Quantum bond vibrations in a C₁₅H₉ skeleton with one four-membered ring, one five-membered ring, one six-membered ring and one seven-membered ring

In a Su–Schrieffer–Heeger model without Coulomb terms, 15 π electrons in all, each of spin ½, move on 15 carbon atoms, bonded along 1–2–3–4–5–6–7–8–9–10–7, 1–11–9, 4–8, 5–15–14–13–12–6. The one-electron matrix h has −t on each of the 18 bonds, and each t is the coordinate of its own untruncated oscillator, with the potential (t − 1)²/κ and the quantum ω. In units of an unstrained bond's hopping, κ = 0.4 and ω = 0.1. Enclose the ground energy E, counted from the free oscillators' zero-point energy.

Bounds are rounded outwards (lower ones down, upper ones up), and both terms of a bond's energy are rounded so as to lower it. The tables' gaps come from the printed numbers.

At t = 1, det(x + h) = x(x¹⁴ − 18x¹² + 124x¹⁰ − 2x⁹ − 418x⁸ + 12x⁷ + 731x⁶ − 20x⁵ − 649x⁴ + 8x³ + 264x² + 2x − 37). The occupied Hückel levels are −2.610, −1.978, −1.698, −1.461, −1.122, −0.843, −0.503, 0, the last singly, which before rounding give −20.432. A Lewis structure that doubles 1–11, 3–4, 5–15, 6–12, 7–10, 8–9, 13–14, at t = 1.4, gives E ≤ −7·2.4 = −16.8.

At any geometry the electrons' energy is at least −tr|X|, with X = h − μ, and tr|X| ≤ tr(A + XA⁻¹X)/2 for every matrix A > 0. That is quadratic in the t's, so H lies above a set of softened harmonic oscillators. For μ = 0 and a diagonal A, each atom adds −A/2. A bond gains −ct², with c the mean of 1/A on its two atoms, and its ground energy is −c/(1 − κc) + (ω/2)(√(1 − κc) − 1).
A = 2, as in McClelland's bound, gives E ≥ −15·1 − 18(0.625 + 0.0053) = −26.3454. Better, take A = 1.8 on the nine atoms with two bonds and 2.2 on the six atoms with three bonds:
six bonds of type 2–2: c = 5/9, 1 − κc = 7/9, energy −0.7143 − 0.006
six bonds of type 2–3: c = 50/99, 1 − κc = 79/99, energy −0.633 − 0.0054
six bonds of type 3–3: c = 5/11, 1 − κc = 9/11, energy −0.5556 − 0.0048
So E ≥ −(9·1.8 + 6·2.2)/2 − 6·0.7203 − 6·0.6384 − 6·0.5604 = −26.2146.

From above, relaxing the bonds to t = 1 + κp, with p the bond order, moves the levels to −3.15, −2.45, −2.09, −1.82, −1.39, −1.06, −0.65, 0.01, at an elastic cost of 2.392. From the unrounded levels, that determinant gives E ≤ −22.818, and mixing in states with one phonon and one electron–hole pair gives E ≤ −22.861 (40 ms). The tables give upper minus lower bound relative to the upper bound's gain over Hückel, here 2.429. The choice A = |X|, with μ at the Fermi level, makes the inequality exact at one geometry, but here μ lies on the half-filled level, so |X| is singular. The first two rows are worked above, and the last bound is a separate certificate with a full matrix A.
A | E ≥ | gap
a number | −26.3454 | 143%
by number of bonds | −26.2146 | 138%
optimized (20 ms) | −23.135 | 11%

The optimized A leaves frequencies of 0.32 to 0.91 times ω. Against the determinant it loses 0.317, 35% of that in the potential's minimum and 65% in zero-point energy, while the phonon admixture gains 0.043. Uncertified:
bonds | relaxed t | mean t in the lower bound
1–2, 5–15 | 1.24 | 1.24
1–11 | 1.26 | 1.26
2–3 | 1.28 | 1.27
3–4 | 1.21 | 1.22
4–5 | 1.17 | 1.17
4–8 | 1.25 | 1.24
5–6 | 1.22 | 1.22
6–7 | 1.19 | 1.19
6–12 | 1.23 | 1.23
7–8 | 1.16 | 1.16
7–10 | 1.24 | 1.23
8–9 | 1.14 | 1.14
9–10 | 1.20 | 1.20
9–11, 13–14 | 1.25 | 1.25
12–13, 14–15 | 1.28 | 1.28

one change | range of relaxed t | E ≥, optimized A | E ≤ | gap
ω = 0.03 | as above | −22.983 | −22.832 | 6.3%
ω = 0.3 | as above | −23.502 | −22.934 | 23%
ω = 0.5 | as above | −23.826 | −22.994 | 32%
ω = 1 | as above | −24.559 | −23.110 | 54%
κ = 0.1 | 1.04 to 1.07 | −21.147 | −21.040 | 18%
κ = 0.2 | 1.07 to 1.14 | −21.815 | −21.647 | 14%
κ = 0.3 | 1.11 to 1.21 | −22.477 | −22.255 | 12%
κ = 1.2 | 1.36 to 1.87 | −28.429 | −27.724 | 9.7%
κ = 1.5 | 1.42 to 2.13 | −30.440 | −29.559 | 9.7%